Necessary and sufficient conditions for the finite-range well r²(1 − r⁴) to bind

In the continuum in three dimensions, H = −∇² − g v(r) (ħ = 1, mass ½), with v(r) = r²(1 − r⁴) for r < 1 and v = 0 beyond. For angular momenta ℓ = 0, 1, 2, 4, 5, 7 and 10, bound the coupling at which the first bound state appears.

Bounds and their coefficients are rounded outwards (lower bounds down, sufficient couplings up). The table of lower bounds and the errors come from the printed numbers.

With t = ln r and λ = ℓ + ½, a sector binds exactly when some w(t), which stands for √r times the radial function, has ∫(w′² + λ²w²) dt < g∫q w² dt, where q = r²v. Hölder's inequality and the sharp Sobolev inequality on the line then require g^p I(p) ≥ C(2λ)^(2p−1), with I(p) = ∫q^p dt and C = p^p Γ(p)²/((p − 1)^(p−1) Γ(2p)) (Glaser–Martin–Grosse–Thirring). p = 1 is Bargmann's condition.

I(1) = ∫₀¹ [r³ − r⁷] dr = 1/4 − 1/8 = 1/8 = 0.125, so g ≥ 16λ
I(5/4) ≈ 0.077253112, so g ≥ 19.999λ^(6/5)
I(3/2) ≈ 0.0490874, so g ≥ 19.048λ^(4/3)
I(2) = ∫₀¹ [r⁷ − 2r¹¹ + r¹⁵] dr = 1/8 − 1/6 + 1/16 = 1/48 ≈ 0.0208333, so g ≥ 16λ^(3/2)
I(3) = ∫₀¹ [r¹¹ − 3r¹⁵ + 3r¹⁹ − r²³] dr = 1/12 − 3/16 + 3/20 − 1/24 = 1/240 ≈ 0.00416667, so g ≥ 12λ^(5/3)
I(4) = ∫₀¹ [r¹⁵ − 4r¹⁹ + 6r²³ − 4r²⁷ + r³¹] dr = 1/16 − 1/5 + 1/4 − 1/7 + 1/32 = 1/1120 ≈ 0.000892857, so g ≥ 9.9264λ^(7/4)
I(6) = ∫₀¹ [r²³ − 6r²⁷ + 15r³¹ − 20r³⁵ + 15r³⁹ − 6r⁴³ + r⁴⁷] dr = 1/24 − 3/14 + 15/32 − 5/9 + 3/8 − 3/22 + 1/48 = 1/22176 ≈ 0.0000450938, so g ≥ 7.9082λ^(11/6)
p → ∞ is Hardy's bound. q peaks at r ≈ 0.841, where dq/dr = 4r³ − 8r⁷ vanishes, and q ≤ 0.25 gives g ≥ 4λ².

The resulting lower bounds on g are:
ℓ | p = 1 | 5/4 | 3/2 | 2 | 3 | 4 | 6 | ∞
0 | 8.00 | 8.70 | 7.55 | 5.65 | 3.77 | 2.95 | 2.21 | 1.00
1 | 24.0 | 32.5 | 32.7 | 29.3 | 23.5 | 20.1 | 16.6 | 9.00
2 | 40.0 | 60.0 | 64.6 | 63.2 | 55.2 | 49.3 | 42.4 | 25.0
4 | 72.0 | 121 | 141 | 152.7 | 147 | 138 | 124 | 81.0
5 | 88.0 | 154 | 184 | 206.3 | 205.6 | 196 | 180 | 121
7 | 120 | 224 | 279 | 328 | 344.8 | 337 | 317 | 225
10 | 168 | 336 | 437 | 544 | 604 | 607 | 589 | 441

Martin's s-wave condition is g² ∫v dr ∫r²v dr ≥ 1. Here ∫v dr = 1/3 − 1/7 = 4/21 ≈ 0.190476 and ∫r²v dr = 1/5 − 1/9 = 4/45 ≈ 0.0888889, so g ≥ 7.68.

Any trial w gives a sufficient coupling, the left side's integral over the right's. Calogero's has a kink at r = R, and the Sobolev optimizers are smooth.
ℓ = 0: √min(r/R, R/r) with R = 0.75 gives 1/0.10385, or 9.63. √sech(ln(r/0.7)) gives (3π/8)/0.120862, or 9.75.
ℓ = 1: min(r/R, R/r)^(3/2) with R = 0.77 gives 3/0.077395, or 38.8. √sech(3 ln(r/0.74)) gives (9π/8)/0.103258, or 34.23.
ℓ = 2: min(r/R, R/r)^(5/2) with R = 0.78 gives 5/0.061453, or 81.4. √sech(5 ln(r/0.76)) gives (15π/8)/0.0869794, or 67.73.
ℓ = 4: min(r/R, R/r)^(9/2) with R = 0.8 gives 9/0.043161, or 209. sech(9 ln(r/0.77)/2) gives 12/0.0755925, or 158.8.
ℓ = 5: min(r/R, R/r)^(11/2) with R = 0.81 gives 11/0.037431, or 294. sech(11 ln(r/0.78)/2) gives (44/3)/0.0674382, or 217.5.
ℓ = 7: min(r/R, R/r)^(15/2) with R = 0.81 gives 15/0.029463, or 510. sech²(15 ln(r/0.78)/4) gives 24/0.0674692, or 355.8.
ℓ = 10: min(r/R, R/r)^(21/2) with R = 0.82 gives 21/0.022188, or 947. sech²(21 ln(r/0.8)/4) gives (168/5)/0.0537891, or 624.7.

A validated node count gives the true thresholds, and relative errors are measured from the middle of its interval. The table has them for the better upper bound and for the best finite p above. Its last columns share out the latter's loss, unless that is negligible, between the two inequalities, in the true state (uncertified).
ℓ | between | upper bound's error | p | its error | Hölder's share | Sobolev's
0 | 9.141 and 9.142 | 5.3% | 5/4 | 4.8% | 82% | 18%
1 | 33.958 and 33.959 | 0.80% | 3/2 | 3.7% | 85% | 15%
2 | 67.100 and 67.101 | 0.94% | 3/2 | 3.7% | 81% | 19%
4 | 157.58 and 157.59 | 0.77% | 2 | 3.1% | 82% | 18%
5 | 214.77 and 214.78 | 1.3% | 2 | 3.9% | 76% | 24%
7 | 352.89 and 352.90 | 0.82% | 3 | 2.3% | 77% | 23%
10 | 619.40 and 619.41 | 0.85% | 4 | 2.0% | 71% | 29%